Quantum Max Cut on a graph with 7 vertices and 11 edges

On 7 qubits, hᵢⱼ = (1 − SWAPᵢⱼ)/2 projects on a singlet. Bound the top eigenvalue λ of Σ hᵢⱼ over the 11 edges 1–2, 1–5, 2–3, 2–5, 3–4, 3–6, 4–5, 4–7, 5–6, 5–7, 6–7.

Bounds are rounded outwards (lower ones down, upper ones up). Percentages come from the printed bounds, and the share of λ that the matching achieves is rounded down.

Any state's score bounds λ from below. A maximum cut, {1,3,5,7} | {2,4,6}, misses 1–5, 5–7, and scores 9/2 as a product state. Singlets on the matching 1–5, 3–6, 4–7 leave 1/4 on the other edges, and score 3 + 8/4 = 5.

From above, a star of d edges has Σh ≤ (d+1)/2, so the positive parts of 2⟨h⟩ − 1 form a fractional matching. Its dual, yᵢ + yⱼ ≥ 1 with y = 1/2 on every vertex, gives λ ≤ (11 + 3.5)/2 = 7.25.

Squares of Hermitian operators are nonnegative, and expand by h² = h and {hᵢⱼ, hᵢₖ} = (hᵢⱼ + hᵢₖ − hⱼₖ)/2. Images are under (4 6).
  (3 − 2h₂₃ − (h₃₄ + h₃₆))² = 9 − 6h₂₃ − 3.5(h₃₄ + h₃₆) − (h₂₄ + h₂₆) − 0.5h₄₆, weight 53
  (10 − 3h₃₄ − 6(h₄₅ + h₄₇))² = 100 − 33h₃₄ − 57(h₄₅ + h₄₇) − 9(h₃₅ + h₃₇) − 18h₅₇, weight 4, 2 images
  (3 − 2(h₁₂ + h₁₅ + h₂₅))² = 9 − 6(h₁₂ + h₁₅ + h₂₅), weight 53
  (3 − 2(h₄₅ + h₄₇ + h₅₇))² = 9 − 6(h₄₅ + h₄₇ + h₅₇), weight 15, 2 images
The weighted sum is ≥ 0, with constant 53×9 + 2×4×100 + 53×9 + 2×15×9 = 2024. Dropping non-edges, each coefficient of −h should reach 318:
  1–2: 53×6 = 318
  1–5: 53×6 = 318
  2–3: 53×6 = 318
  2–5: 53×6 = 318
  3–4, 3–6: 53×3.5 + 4×33 = 317.5, short by 0.5 each
  4–5, 5–6: 4×57 + 15×6 = 318
  4–7, 6–7: 4×57 + 15×6 = 318
  5–7: 2×4×18 + 2×15×6 = 324
Since h ≤ 1, λ ≤ (2024 + 1)/318 < 6.3680.

Diagonalization certifies 6.03224 ≤ λ ≤ 6.03225. Measured from the lower end, the stars are 20% off and these squares 5.6%. At level k of a hierarchy, a semidefinite program finds the best sum of squares of degree-k polynomials in Paulis or swaps:
  Pauli level 1 (16 moments): λ ≤ 8.3163, 38% off
  swap level 1 (81 moments): λ ≤ 6.1016, 1.1% off
  Pauli level 2 (81 moments): λ ≤ 6.0581, 0.43% off
  swap level 2 (141 moments, 0.9 s): λ ≤ 6.03225, <0.001% off

Uncertified ⟨h⟩ at swap level 1 (in brackets, the top eigenstate), for one edge of each symmetry class: 0.45 (0.40) on 1–2, 0.42 (0.32) on 1–5, 0.73 (0.73) on 2–3, 0.56 (0.66) on 2–5, 0.60 (0.60) on 3–4, 0.61 (0.62) on 4–5, 0.73 (0.72) on 4–7, 0.06 (0.05) on 5–7. The relaxation puts 7.601 on the 21 pairs within {1…7}, where a total spin ≥ 1/2 allows (7 − 1)(7 + 3)/8 = 7.5. That constraint alone gives 6.0776, closing 35% of the gap.

Total spin 7/2 scores 0. For each lower total spin S, the top eigenvalue, and its bound from swap level 1 with ⟨hS²⟩ = S(S+1)⟨h⟩ imposed:
  S = 5/2, irrep [6,1], dimension 7 − 1 = 6: 3.167; bound 3.167
  S = 3/2, irrep [5,2], dimension 21 − 7 = 14: 5.145; bound 5.154
  S = 1/2, irrep [4,3], dimension 35 − 21 = 14: 6.032; bound 6.066
Only S = 1/2 has a bound reaching λ.

By the printed squares alone, the matching achieves 5/6.3680 ≥ 78.5% of λ.